LiH³⁺ at a bond length of 1 in a spheroidal cavity and in an electric field: a moment bootstrap for the energy, and which identities to add

An electron moves around two fixed nuclei on the z axis: A, of charge 3, at z = −0.5, and B, of charge 1, at z = 0.5. Its distances are a from A and b from B. An electric field of −15 is parallel to z. A hard wall confines it to a + b ≤ 4. E is the ground-state energy. In atomic units, without the constant Coulomb energy between A and B,
  H = −∇²/2 + V, with V = −3/a − 1/b − 15z.
A large variational calculation gives E ≈ −18.02876 (computed). The task is to prove a lower bound without a basis set.

The configurations are |a − b| ≤ 1 ≤ a + b ≤ 4. Let c = (a² + b² − 1)/(2ab), the cosine of the angle between the directions to A and B. Also z = (a² − b²)/2. The lowest state is unique and has no nodes, so it is a function of a and b. With Δ = ∇²,
  |∇a|² = 1, |∇b|² = 1, ∇a·∇b = c, Δa = 2/a, Δb = 2/b.

Let ψ be the lowest state, ⟨X⟩ the mean of X with weight |ψ|², and g = ∇ ln ψ. For any function f, ⟨f(H − E)⟩ = 0, which after integrating by parts reads
  ⟨f|g|²/2 + f(V − E) − Δf/4⟩ = 0.
For any vector field Y, integrating by parts gives
  ⟨Y·g + div Y/2⟩ = 0,
where div(h∇v) = ∇h·∇v + hΔv. Here Y and ∇f must stay bounded near the charges, have no jumps, and grow at most like a power, so that no boundary term is left. The bootstrap keeps a few of these identities, forgets that they come from a wave function, and allows any probability distribution of the configuration and of g that satisfies them. The bound is the lowest energy of any allowed distribution. An identity that this distribution already satisfies can't improve it alone. One that it violates may not either, if other distributions tie with it. To prove a bound, add the identities with multipliers, so that f and Y become sums. Completing the square in g gives
  ⟨f(V − E) − Δf/4 + div Y/2 − |Y|²/(2f)⟩ ≤ 0, provided that f ≥ 0.
So if the function in these brackets is nowhere negative with E₀ in place of E, then (E − E₀)⟨f⟩ ≥ 0, and E ≥ E₀. “Proved” means that this was verified rigorously for all configurations by Bernstein subdivision. Proved bounds are rounded down, and the gaps and their percentages come from the bounds and E as printed. Limits are for ε → 0⁺, and a vanishing probability can still add to a mean that is large there. The distributions are rounded, so they meet even the kept identities only to within about 3% of their terms.

Each round scans a list of 28 simple identities for single additions, taking each f with its matching Y. It also looks for groups, by adding all the identities up to some degree and, if they gain, dropping the least useful in turn. It sets aside additions that gain too little, are numerically doubtful, or would bring more than 6 new identities or 17 in all. Of the rest it keeps the one with the largest estimate of ln(old gap/new gap)/(n + 1), even if another has a better bound. Here n is the number of identities added, and the gap is to the computed E. Any other additions shown are picked afterwards, and only if their bounds are worse and don't nearly tie. The tests on the distributions also come afterwards, and play no part in the choice.

Start with (1), (2) and (3):
  (1) f = 1: ⟨|g|²⟩/2 − 3⟨1/a⟩ − ⟨1/b⟩ − 15⟨z⟩ − E = 0.
  (2) Y = ∇a: ⟨∇a·g⟩ + ⟨1/a⟩ = 0.
  (3) Y = ∇b: ⟨∇b·g⟩ + ⟨1/b⟩ = 0.
With f = 1 and Y = 3∇a + ∇b, E ≥ −38 is proved, which leaves a gap of 20 to the computed E.
The allowed distribution with the lowest energy is about this one (computed), which no wave function has:
  probability 1 at a = 2.5, b = 1.5 (at the wall, on the axis, on the side of B), with g = −3∇a − ∇b
  probability 3.6ε at a = ε, b = 1 + ε (at A), with g = −3∇a − ∇b
  probability 3.3ε at a = 1 + ε, b = ε (at B), with g = −3∇a − ∇b

Round 1. Some of the candidate identities, tested on this distribution with E = −38:
  (4) Y = b∇a: ⟨b∇a·g⟩ + ⟨b/a⟩ + ⟨c⟩/2 = 0.
    Here the left side is −6.00 + 4.20 + 0.50 ≈ −1.30.
  (5) Y = b∇b: ⟨b∇b·g⟩ + 3/2 = 0.
    Here the left side is −6.00 + 1.50 ≈ −4.50.
  (6) f = a: ⟨a|g|²⟩/2 − ⟨1/a⟩/2 − 3 − ⟨a/b⟩ − 15⟨az⟩ − E⟨a⟩ = 0.
    Here the left side is 20.0 − 2.0 − 3.0 − 5.0 − 75.0 + 95.0 ≈ 30.0.
  (7) Y = a∇b: ⟨a∇b·g⟩ + ⟨a/b⟩ + ⟨c⟩/2 = 0.
    Here the left side is −10.0 + 5.0 + 0.5 ≈ −4.5.
  (8) Y = a∇a: ⟨a∇a·g⟩ + 3/2 = 0.
    Here the left side is −10.0 + 1.5 ≈ −8.5.
  (9) f = a²: ⟨a²|g|²⟩/2 − 3/2 − ⟨a²/b⟩ − 3⟨a⟩ − 15⟨a²z⟩ − E⟨a²⟩ = 0.
    Here the left side is 50 − 2 − 7 − 8 − 188 + 238 ≈ 83.
  (10) Y = a²∇a: ⟨a²∇a·g⟩ + 2⟨a⟩ = 0.
    Here the left side is −25.0 + 5.0 ≈ −20.0.
  (11) Y = a²∇b: ⟨a²∇b·g⟩ + ⟨a²/b⟩ + ⟨ac⟩ = 0.
    Here the left side is −25.0 + 7.5 + 2.5 ≈ −15.0.
Adding identities to those kept so far would give (computed):
  (4), (5), (6), (7) and (8): E ≥ −23.3
  (9), (10) and (11): E ≥ −28.7
  (4): E ≥ −34.9
  (6), (7) and (8): E ≥ −28.6
  (8): E ≥ −31.9
Keep (4), (5), (6), (7) and (8). Leaving one of them out would give, for example (computed):
  (4), (5), (6) and (7) alone: E ≥ −31.4
  (4), (5), (6) and (8) alone: E ≥ −26.6
With f = 1 − 0.397a and Y = (−0.21 − 2a + 3.08b)∇a + (−0.6 + 2a − 2.5b)∇b, E ≥ −23.4 is proved, which leaves a gap of 5.4.

Round 2. Some of the candidate identities:
  (12) f = a³: ⟨a³|g|²⟩/2 − 3⟨a⟩ − ⟨a³/b⟩ − 3⟨a²⟩ − 15⟨a³z⟩ − E⟨a³⟩ = 0.
  (13) Y = a³∇b: ⟨a³∇b·g⟩ + ⟨a³/b⟩ + 3⟨a²c⟩/2 = 0.
  (14) Y = a³∇a: ⟨a³∇a·g⟩ + 5⟨a²⟩/2 = 0.
  (15) f = b: ⟨b|g|²⟩/2 − ⟨1/b⟩/2 − 1 − 3⟨b/a⟩ − 15⟨bz⟩ − E⟨b⟩ = 0.
  (16) Y = ab∇a: ⟨ab∇a·g⟩ + 3⟨b⟩/2 + ⟨ac⟩/2 = 0.
  (17) f = b²: ⟨b²|g|²⟩/2 − 3/2 − 3⟨b²/a⟩ − ⟨b⟩ − 15⟨b²z⟩ − E⟨b²⟩ = 0.
  (18) Y = b²∇a: ⟨b²∇a·g⟩ + ⟨b²/a⟩ + ⟨bc⟩ = 0.
  (19) Y = b²∇b: ⟨b²∇b·g⟩ + 2⟨b⟩ = 0.
Adding identities to those kept so far would give (computed):
  (12), (13) and (14): E ≥ −21.3
  (9), (10) and (11): E ≥ −21.5
  (15): E ≥ −23.1
  (16): E ≥ −22.6
  (17), (18) and (19): E ≥ −22.7
Keep (12), (13) and (14). Leaving one of them out would give, for example (computed):
  (12) and (13) alone: E ≥ −22.1
  (12) and (14) alone: E ≥ −21.6
With f = 1 + 1.92a − 0.34a³ and Y = (18.9 − 31a − 5b + 4a³)∇a + (−13.5 + 20a + 11b − 3a³)∇b, E ≥ −21.4 is proved, which leaves a gap of 3.4.

Round 3. Adding identities to those kept so far would give (computed):
  (9) and (11): E ≥ −20.5
  (16): E ≥ −21.2
Keep (9) and (11). Leaving one of them out would give, for example (computed):
  (11) alone: E ≥ −20.9
  (9) alone: E ≥ −20.8
With f = 1 − 1.522a + 0.9a² − 0.18a³ and Y = (3.757 − 4a + 0.9b + 0.3a³)∇a + (2.3 − 5a − 0.3b + 4a² − 0.9a³)∇b, E ≥ −20.9 is proved, which leaves a gap of 2.9.
One more round was tried, but did not end in a better proved bound.

With 13 identities, the gap is 14% of the first one.